Two qubits with XY exchange, and one mode with transverse coupling

With Pauli matrices X, Y, Z and an untruncated oscillator a, in units of a's quantum,
H = 0.5(Z₁ + Z₂) + X₁X₂ + Y₁Y₂ + a†a + 0.6X₂(a + a†).
Bound the ground energy E from below, by sums of squares and by constraints on the ground state's moments.

Bounds are rounded outwards (lower ones down, upper ones up). Gaps and percentages come from the printed numbers, unless stated otherwise.

H is real and commutes with Z₁Z₂(−1)^(a†a). A Ritz state with up to 8 quanta gives E ≤ −2.14818850, which is S ≈ 0.148 below the uncoupled level at −2.000. Dropping the square A†A with A = 0.6X₂ + a leaves −0.36 + 0.5(Z₁ + Z₂) + X₁X₂ + Y₁Y₂, so E ≥ −2.3600, a gap of 1.4 S.

Any other squares A†A may be dropped too, if what remains acts on the qubits alone. Letting A combine a, a† and qubit operators of the same symmetry gives −2.1592, closing 95% of that gap. Further terms in A, the best pair first, with the runners-up in brackets:
Z₁Z₂a and Z₁Z₂a†: −2.14906, 99.6% closed (in their place, the pair with Y₁Y₂a would reach about −2.14937 and that with Z₂a −2.15281).

Pruned and rounded, such a certificate is H = R + Σ Qᵢⱼvᵢ†vⱼ, with Q positive semidefinite and given by its lower triangle:
v = (X₂, iY₂, Z₁X₂, iZ₁Y₂, a, a†, Z₁Z₂a, Z₁Z₂a†),
Q = [0.516; −0.132, 0.042; 0.118, −0.036, 0.042; −0.483, 0.118, −0.132, 0.516; 0.213, −0.027, −0.027, −0.087, 0.481; 0.087, −0.027, 0.027, −0.087, 0, 0.019; −0.087, −0.027, −0.027, 0.213, 0.019, 0, 0.481; −0.087, 0.027, −0.027, 0.087, 0, −0.019, 0, 0.019].
Expanding reproduces H's terms with oscillators, here up to adjoints:
X₂a: 0.213 + 0.087 + 0.213 + 0.087 = 0.6
a†a: 0.481 + 0.019 + 0.481 + 0.019 = 1
iY₂a: 0.027 − 0.027 + 0.027 − 0.027 = 0
Z₁X₂a: −0.027 + 0.027 − 0.027 + 0.027 = 0
iZ₁Y₂a: 0.087 − 0.087 + 0.087 − 0.087 = 0
Z₁Z₂a†a: 2·0.019 − 2·0.019 = 0
What remains is R = −1.154 + 0.028(Z₁ − Z₂) + X₁X₂ + Y₁Y₂ − Z₁Z₂, whose lowest eigenvalue gives E ≥ −2.155. This short version closes 97% of the first gap.

Allowing every A that is linear in the oscillator is the same as minimizing ⟨H⟩ over moments of degree 2 with all ⟨A†A⟩ ≥ 0, and gives −2.14834. An eigenstate also has ⟨[H, O]⟩ = 0, which that optimum violates. Of the most violated cases, these four gain most, with shares from unrounded bounds:
[H, iY₁X₂a†a] = 0.6i(Y₁a − Y₁a†) − 2(Z₁a†a − Z₂a†a) + X₁X₂a†a − Y₁Y₂a†a has the mean −0.022. Imposed alone, it closes 65% of what is left.
[H, Z₁a²] = −1.2Z₁X₂a − 2Z₁a² + 2i(X₁Y₂a² − Y₁X₂a²) has the mean −0.070. Imposed alone, it closes 62% of what is left.
[H, iY₁X₂a²] = −1.2iY₁a − 2(Z₁a² − Z₂a²) + X₁X₂a² − Y₁Y₂a² − 2iY₁X₂a² has the mean −0.057. Imposed alone, it closes 52% of what is left.
[H, X₁Z₂a] = −0.6iX₁Y₂ − 2iY₂a − X₁Z₂a + iY₁Z₂a − 1.2i(X₁Y₂a² + X₁Y₂a†a) has the mean 0.018. Imposed alone, it closes 36% of what is left.
A ground state has ⟨O†[H, O]⟩ ≥ 0 as well, since O cannot lower its energy. One case limits the fourth moment:
O = a²: ⟨1.2X₂a†²a + 2a†²a²⟩ ≤ 0.

In the table O runs over the products whose commutator fits the degree, and ⟨Oᵢ†[H, Oⱼ]⟩ is a positive matrix.
constraints | moments | lower bound | gap/S | time
degree 2: squares | 27 | −2.14834 | 0.0010 | 20 ms
and [H, O] | 27 | −2.14818851 | 6.8e-8 | 20 ms
and O†[H, O] | 27 | −2.14818851* | 6.8e-8 | 40 ms
degree 4: squares alone | 65 | −2.14834 | 0.0010 | 30 ms
and O†[H, O] for O = a² | 65 | −2.14818912 | 4.2e-6 | 30 ms
and [H, O] | 65 | −2.14818851* | 6.8e-8 | 40 ms
and O†[H, O] | 65 | −2.14818851* | 6.8e-8 | 0.1 s
*Proved, but the solver was too inaccurate to tell whether these constraints give more.
Squares of degree 4 alone gain nothing, as their quartic terms cannot cancel. The solver's residuals are bounded with the ground state's ‖aᵏψ‖ ≤ 0.6ᵏ, which follows from taking those powers for O. Maximizing ⟨H⟩ under the last row's constraints gives E ≤ −2.1481885 with no trial state.

With ⟨H⟩ held below the Ritz bound, the sixth row encloses these moments of the equal mixture of ground states:
moment | first row's optimum (uncertified) | proved
⟨Z₁⟩ | −0.063 | [−0.0641, −0.0640]
⟨Z₂⟩ | −0.012 | [−0.0137, −0.0136]
⟨X₁X₂⟩ | −0.987 | [−0.9862, −0.9861]
⟨Y₁Y₂⟩ | −0.885 | [−0.8854, −0.8853]
⟨X₂a⟩ | −0.273 | [−0.2714, −0.2713]
⟨a²⟩ | 0.164 | [0.1628, 0.1629]
⟨a†a⟩ | 0.090 | [0.0878, 0.0879]